Ising model on the oblique lattice, with J₁, J₂, J₃ and h

The infinite oblique lattice consists of the integer points (x, y), with metric R² = 3x² + 2xy + 4y². Each site has a spin σ = ±1, and H = Σ J σᵢσⱼ − Σ h σᵢ, counting each pair once, with couplings labelled by symmetry class.

class | R² | example | pairs per site
1 | 3 | (0,0) to (1,0) | 1
2 | 4 | (0,0) to (0,1) | 1
3 | 5 | (1,0) to (0,1) | 1

Bound the ground-state energy per site, E₀, for (J₁, J₂, J₃, h) = (3, 2, 2, 7), (2, −2, 1, 5), (4, 2, 1, 3) and (−3, 1, −2, 1).

With spatial averages M = ⟨σ⟩ and C = ⟨σᵢσⱼ⟩, the energy per site is E = J₁C₁ + J₂C₂ + J₃C₃ − hM. An inequality that holds in every state of a small cluster can be averaged over all the cluster's symmetry images. That makes it a linear constraint on these moments in any configuration, periodic or not. Below, a, b, c, … are the values on a cluster's sites, in order, and brackets give the classes of their pairs. Each step adds a constraint that the last optimum violates, and minimizes E again. The steps were picked from a wider search, with the final certificate known.

For (3, 2, 2, 7), E = −7M + 3C₁ + 2C₂ + 2C₃. Term by term, E ≥ −14 at the moments (M, C₁, C₂, C₃) = (1, −1, −1, −1).
On the pair a (0,0), b (1,0) [in class 1], L₁ = ⟨(1−a)(1−b)⟩ = 1 − 2M + C₁ ≥ 0. It was −2 at the last optimum; now linear programming gives E ≥ −8 at (1, 1, −1, −1).
On (1,0), (0,1) [in class 3], L₂ = ⟨(1−a)(1−b)⟩ = 1 − 2M + C₃ ≥ 0. It was −2; now E ≥ −7 at (0, −1, −1, −1).
On the triangle a (0,0), b (1,0), c (0,1) [ab in class 1; ac in 2; bc in 3], ⟨(a+b+c)²⟩ = 3 + 2C₁ + 2C₂ + 2C₃ ≥ 1, as the sum is odd, so L₃ = 1 + C₁ + C₂ + C₃ ≥ 0. It was −2; now E ≥ −11/2 at (1/2, 0, −1, 0).
On (0,0), (0,1) [in class 2], L₄ = ⟨(1−a)(1−b)⟩ = 1 − 2M + C₂ ≥ 0. It was −1; now E ≥ −14/3 at (1/3, −1/3, −1/3, −1/3).
The certificate is E + 14/3 = (11/6)L₁ + (5/6)L₂ + (7/6)L₃ + (5/6)L₄, in which no term is negative. From above, a search of periodic cells suggests σ = −1 only where x − y ≡ 0 mod 3 (3-site cell). Per cell 2 of 3, 2 of 3 and 2 of 3 pairs are antiparallel, which matches the optimum, so E₀ = −14/3.
Relative to the ordering energy (a uniformly random configuration’s energy minus this one’s), 14/3, the gap went 200%, 71%, 50%, 18%, 0, and dropping one constraint reopens it to 39% (L₁), 18% (L₂), 50% (L₃) or 18% (L₄). For general couplings the multipliers are (4J₁ − 2J₂ − 2J₃ + h)/6 on L₁, (4J₃ + h − 2J₁ − 2J₂)/6 on L₂, (2J₁ + 2J₂ + 2J₃ − h)/6 on L₃ and (4J₂ + h − 2J₁ − 2J₃)/6 on L₄. Varying J₂ alone, the proof holds for 3/4 ≤ J₂ ≤ 9/2. Below 3/4 the structure is beaten by σ = −1 only where x ≡ 0 mod 2 (2-site cell), with moments (0, −1, 1, −1). Above 9/2 it is beaten by σ = −1 only where x + y ≡ 0 mod 2 (2-site cell), with moments (0, −1, −1, 1).

For (2, −2, 1, 5), E = −5M + 2C₁ − 2C₂ + C₃. With L₁ to L₄, E ≥ −5 at (0, −1, 1, −1).
The certificate is E + 5 = 2L₁ + (1/2)L₂ + 2(1 − C₂) + (1/2)(1 + C₃). Take σ = −1 only where x ≡ 0 mod 2 (2-site cell). Per cell 2 of 2, 0 of 2 and 2 of 2 pairs are antiparallel, which matches the optimum, so E₀ = −5.
Relative to the ordering energy, 5, dropping one constraint reopens the gap to 60% (L₁) or 20% (L₂). As C₁ = −1 + L₁ − L₂ + (1 + C₃), and C₁ ≥ −1 always, any configuration within ε of E₀ has −1 ≤ C₁ ≤ −1 + 2ε.

For (4, 2, 1, 3), E = −3M + 4C₁ + 2C₂ + C₃. With L₁ to L₄, E ≥ −5 at (0, −1, −1, 1).
The certificate is E + 5 = (3/2)L₁ + L₃ + (3/2)(1 + C₁) + (1 + C₂). Take σ = −1 only where x + y ≡ 0 mod 2 (2-site cell). Per cell 2 of 2, 2 of 2 and 0 of 2 pairs are antiparallel, which matches the optimum, so E₀ = −5.
Relative to the ordering energy, 5, dropping one constraint reopens the gap to 10% (L₁) or 40% (L₃). The simpler choice of σ = +1 everywhere has moments (1, 1, 1, 1), so the certificate's nonzero terms are L₃ = 4, 1 + C₁ = 2 and 1 + C₂ = 2, and it lies 4 + (3/2)·2 + 2 = 9 above the lower bound.

For (−3, 1, −2, 1), E = −M − 3C₁ + C₂ − 2C₃. With L₁ to L₄, E ≥ −6 at (0, 1, −1, 1).
On the sites of L₃, (a−b+c)² ≥ 1 gives L₅ = 1 − C₁ + C₂ − C₃ ≥ 0. It was −2; now E ≥ −5 at (1, 1, 1, 1).
The certificate is E + 5 = (1/2)L₄ + (1/2)L₅ + (5/2)(1 − C₁) + (3/2)(1 − C₃). Take σ = +1 everywhere. Per cell 0 of 1, 0 of 1 and 0 of 1 pairs are antiparallel, which matches the optimum, so E₀ = −5.
Relative to the ordering energy, 5, the gap went 20%, 0, and dropping one constraint reopens it to 20% (L₅). Dropping just L₄ costs nothing. For general couplings the multipliers are h/2 on L₄, (2J₂ − h)/2 on L₅, (h − 2J₁ − 2J₂)/2 on (1 − C₁) and (h − 2J₂ − 2J₃)/2 on (1 − C₃). Varying h alone, the proof holds for 0 ≤ h ≤ 2.

The searches whose results were kept took 0.2 s.